Order of two Bloch levels at k = (1/2, 1/2, 0) in a body-centred orthorhombic lattice with space group Ima2

A particle in the infinite continuum has H = −∇² + V, with

V = 1.5 C₁ + 1.5 C₂ − C₃
C₁ = sin x sin y
C₂ = cos y sin z
C₃ = cos 2x cos y cos z

The coordinates are the phases bᵢ·r of the conventional cell's reciprocal basis, so ∇² = ∂x² + 0.75∂y² + 1.25∂z², with energies in units of ħ²b₁²/2m. Reciprocal vectors G = (h, j, l) have integer entries with h + j + l even, and |G|² = h² + 0.75j² + 1.25l².

At Bloch vector k = (1/2, 1/2, 0), sector A is even under (x, y, z) → (−x, −y, z). Sector B is odd under (−x, −y, z). Bound their lowest levels, E_A and E_B, and Δ = E_B − E_A.

Bounds are rounded outwards (lower ones down, upper ones up), and each term in a sum's upper bound is rounded up. Percentages and bounds on Δ come from the printed numbers.

Term by term V ≥ −(1.5×1 + 1.5×1 + 1×1) = −4, and subdividing the cell proves V ≥ v = −2.35.

Sector A has symmetrized waves of kinetic energy 0.4375, 1.6875, 1.6875, …, of which ten are needed.

function | kinetic energy t | mean square
f₁ = cos(x/2 + y/2) | 0.4375 | 1/2
f₂ = cos(x/2 − y/2) sin z | 1.6875 | 1/4
f₃ = cos(x/2 − 3y/2) | 1.9375 | 1/2
f₄ = cos(3x/2 − y/2) | 2.4375 | 1/2
f₅ = cos(x/2 + 3y/2) sin z | 3.1875 | 1/4
f₆ = cos(3x/2 + y/2) cos z | 3.6875 | 1/4
f₇ = cos(3x/2 + 3y/2) | 3.9375 | 1/2
f₈ = cos(3x/2 − 3y/2) cos z | 5.1875 | 1/4
f₉ = cos(5x/2 − y/2) cos z | 7.6875 | 1/4
f₁₀ = cos(5x/2 + 3y/2) cos z | 9.1875 | 1/4

C₁f₁ = −(1/4) f₁ + (1/4) f₃ + (1/4) f₄ − (1/4) f₇
C₂f₁ = (1/2) f₂ + (1/2) f₅
C₃f₁ = (1/4) f₆ + (1/4) f₈ + (1/4) f₉ + (1/4) f₁₀
Vf₁ = −0.375 f₁ + 0.75 f₂ + 0.375 f₃ + 0.375 f₄ + 0.75 f₅ − 0.25 f₆ − 0.375 f₇ − 0.25 f₈ − 0.25 f₉ − 0.25 f₁₀

So f₁ has energy θ = 0.4375 − 0.375 = 0.0625, and squared couplings (after normalization) w₂ = 0.75²/2 = 0.28125, w₃ = 0.375² = 0.140625, w₄ = 0.375² = 0.140625, w₅ = 0.75²/2 = 0.28125, w₆ = 0.25²/2 = 0.03125, w₇ = 0.375² = 0.140625, w₈ = 0.25²/2 = 0.03125, w₉ = 0.25²/2 = 0.03125 and w₁₀ = 0.25²/2 = 0.03125. W = V − v is nonnegative with mean 1.975 in f₁, so Cauchy–Schwarz gives W ≥ |Wf₁⟩⟨Wf₁|/⟨f₁, Wf₁⟩ (Aronszajn). This rank-one term lifts the lowest level of −∇² + v from −1.9125 to at least E, for any E between that and the next level, −0.6625, at which Σ w/(t + v − E) ≤ 1.975²/(E + 1.9125) − 1.975. At E = −0.9 the left side is 0.28125/0.2375 + 0.140625/0.4875 + 0.140625/0.9875 + 0.28125/1.7375 + 0.03125/2.2375 + 0.140625/2.4875 + 0.03125/3.7375 + 0.03125/6.2375 + 0.03125/7.7375 ≤ 1.185 + 0.289 + 0.143 + 0.162 + 0.014 + 0.057 + 0.009 + 0.006 + 0.005 = 1.870 and the right is at least 1.877, so E_A ≥ −0.9. V averages 0.375 in f₂, so f₁ + u f₂ has energy (0.0625 + 0.75 u + 1.03125 u²)/(1 + 0.5 u²), and u = −0.35 gives E_A ≤ −0.06.

Sector B starts at t = 0.4375, 1.6875, 1.6875, …, of which ten are needed.

function | t | mean square
g₁ = sin(x/2 + y/2) | 0.4375 | 1/2
g₂ = sin(x/2 − y/2) sin z | 1.6875 | 1/4
g₃ = sin(x/2 − 3y/2) | 1.9375 | 1/2
g₄ = sin(3x/2 − y/2) | 2.4375 | 1/2
g₅ = sin(x/2 + 3y/2) sin z | 3.1875 | 1/4
g₆ = sin(3x/2 + y/2) cos z | 3.6875 | 1/4
g₇ = sin(3x/2 + 3y/2) | 3.9375 | 1/2
g₈ = sin(3x/2 − 3y/2) cos z | 5.1875 | 1/4
g₉ = sin(5x/2 − y/2) cos z | 7.6875 | 1/4
g₁₀ = sin(5x/2 + 3y/2) cos z | 9.1875 | 1/4

C₁g₁ = (1/4) g₁ − (1/4) g₃ + (1/4) g₄ − (1/4) g₇
C₂g₁ = (1/2) g₂ + (1/2) g₅
C₃g₁ = −(1/4) g₆ − (1/4) g₈ + (1/4) g₉ + (1/4) g₁₀
Vg₁ = 0.375 g₁ + 0.75 g₂ − 0.375 g₃ + 0.375 g₄ + 0.75 g₅ + 0.25 g₆ − 0.375 g₇ + 0.25 g₈ − 0.25 g₉ − 0.25 g₁₀

Here θ = 0.4375 + 0.375 = 0.8125, and w₂ = 0.75²/2 = 0.28125, w₃ = 0.375² = 0.140625, w₄ = 0.375² = 0.140625, w₅ = 0.75²/2 = 0.28125, w₆ = 0.25²/2 = 0.03125, w₇ = 0.375² = 0.140625, w₈ = 0.25²/2 = 0.03125, w₉ = 0.25²/2 = 0.03125 and w₁₀ = 0.25²/2 = 0.03125. Now W has mean 2.725, and E = −0.77 lies between −1.9125 and −0.6625. The sum is 0.28125/0.1075 + 0.140625/0.3575 + 0.140625/0.8575 + 0.28125/1.6075 + 0.03125/2.1075 + 0.140625/2.3575 + 0.03125/3.6075 + 0.03125/6.1075 + 0.03125/7.6075 ≤ 2.617 + 0.394 + 0.164 + 0.175 + 0.015 + 0.060 + 0.009 + 0.006 + 0.005 = 3.445, against 2.725²/1.1425 − 2.725 ≥ 3.774, so E_B ≥ −0.77. V averages −0.375 in g₂, so g₁ + u g₂ has energy (0.8125 + 0.75 u + 0.65625 u²)/(1 + 0.5 u²), and u = −0.9 gives E_B ≤ 0.48.

So far −0.71 ≤ Δ ≤ 1.38, which leaves the order open. Now let P project on a sector's n functions of least kinetic energy, listed above or not. Ritz's upper bound ignores the rest. Schur's lower bound keeps the couplings to them, but lowers V to −2.35 among them. Aronszajn's lowers W = V + 2.35 ≥ 0 to WP(PWP)⁻¹PW, and also bounds the second level, which Temple's inequality needs.

sector | n | Ritz (upper) | Schur | Aronszajn | Temple | (upper − best lower)/splitting | time
A | 1 | 0.07 | −1.12 | −0.90 | no bound | 211% | 4 ms
A | 3 | −0.06 | −0.77 | −0.64 | no bound | 126% | 4 ms
A | 7 | −0.26 | −0.39 | −0.38 | −0.54 | 26% | 4 ms
A | 17 | −0.315 | −0.332 | −0.331 | −0.382 | 3.5% | 6 ms
A | 38 | −0.3263 | −0.3275 | −0.3274 | −0.3342 | 0.24% | 9 ms
A | 87 | −0.327223 | −0.327239 | −0.327238 | −0.327413 | 0.0033% | 23 ms
A | 192 | −0.32723660 | −0.32723669 | −0.32723669 | −0.32723845 | 2.0×10⁻⁵% | 83 ms
B | 1 | 0.82 | −0.93 | −0.77 | no bound | 346% | 4 ms
B | 3 | 0.48 | −0.79 | −0.57 | no bound | 229% | 4 ms
B | 7 | 0.23 | 0.04 | 0.06 | −0.54 | 37% | 5 ms
B | 17 | 0.155 | 0.121 | 0.123 | −0.050 | 7.0% | 6 ms
B | 38 | 0.1338 | 0.1312 | 0.1313 | 0.1058 | 0.54% | 9 ms
B | 87 | 0.131760 | 0.131724 | 0.131725 | 0.131023 | 0.0076% | 23 ms
B | 192 | 0.13172840 | 0.13172825 | 0.13172825 | 0.13172309 | 3.3×10⁻⁵% | 84 ms

Hence 0.45896485 ≤ Δ ≤ 0.45896509, and A is lower. Among all the levels at this k (uncertified), E_A is band 1 and E_B is band 2.

First-order perturbation theory gives Δ = 0.75. Second order gives 0.0625 − 0.28125/1.25 − 0.140625/1.5 − 0.140625/2 − 0.28125/2.75 − 0.03125/3.25 − 0.140625/3.5 − 0.03125/4.75 − 0.03125/7.25 − 0.03125/8.75 ≈ −0.493 for A, which is provably too low, by about 36% of |Δ|. For B it gives 0.8125 − 0.28125/1.25 − 0.140625/1.5 − 0.140625/2 − 0.28125/2.75 − 0.03125/3.25 − 0.140625/3.5 − 0.03125/4.75 − 0.03125/7.25 − 0.03125/8.75 ≈ 0.257, which is provably too high, by about 27% of |Δ|.

Against E_B ≈ 0.1317, at n = 7 the Ritz value, 0.2280, is 0.0963 too high and the Schur bound, 0.0405, is 0.0912 too low. The omitted part of the state has mean kinetic energy 4.8 and mean potential −0.5 (uncertified), where the bound assumes −2.35. Giving every omitted function the least of their kinetic energies, 3.6875, makes the Schur bound −0.1004, which multiplies its error by 2.5. Using the floor −4 instead makes the Schur bound −0.5908, which multiplies its error by 7.9.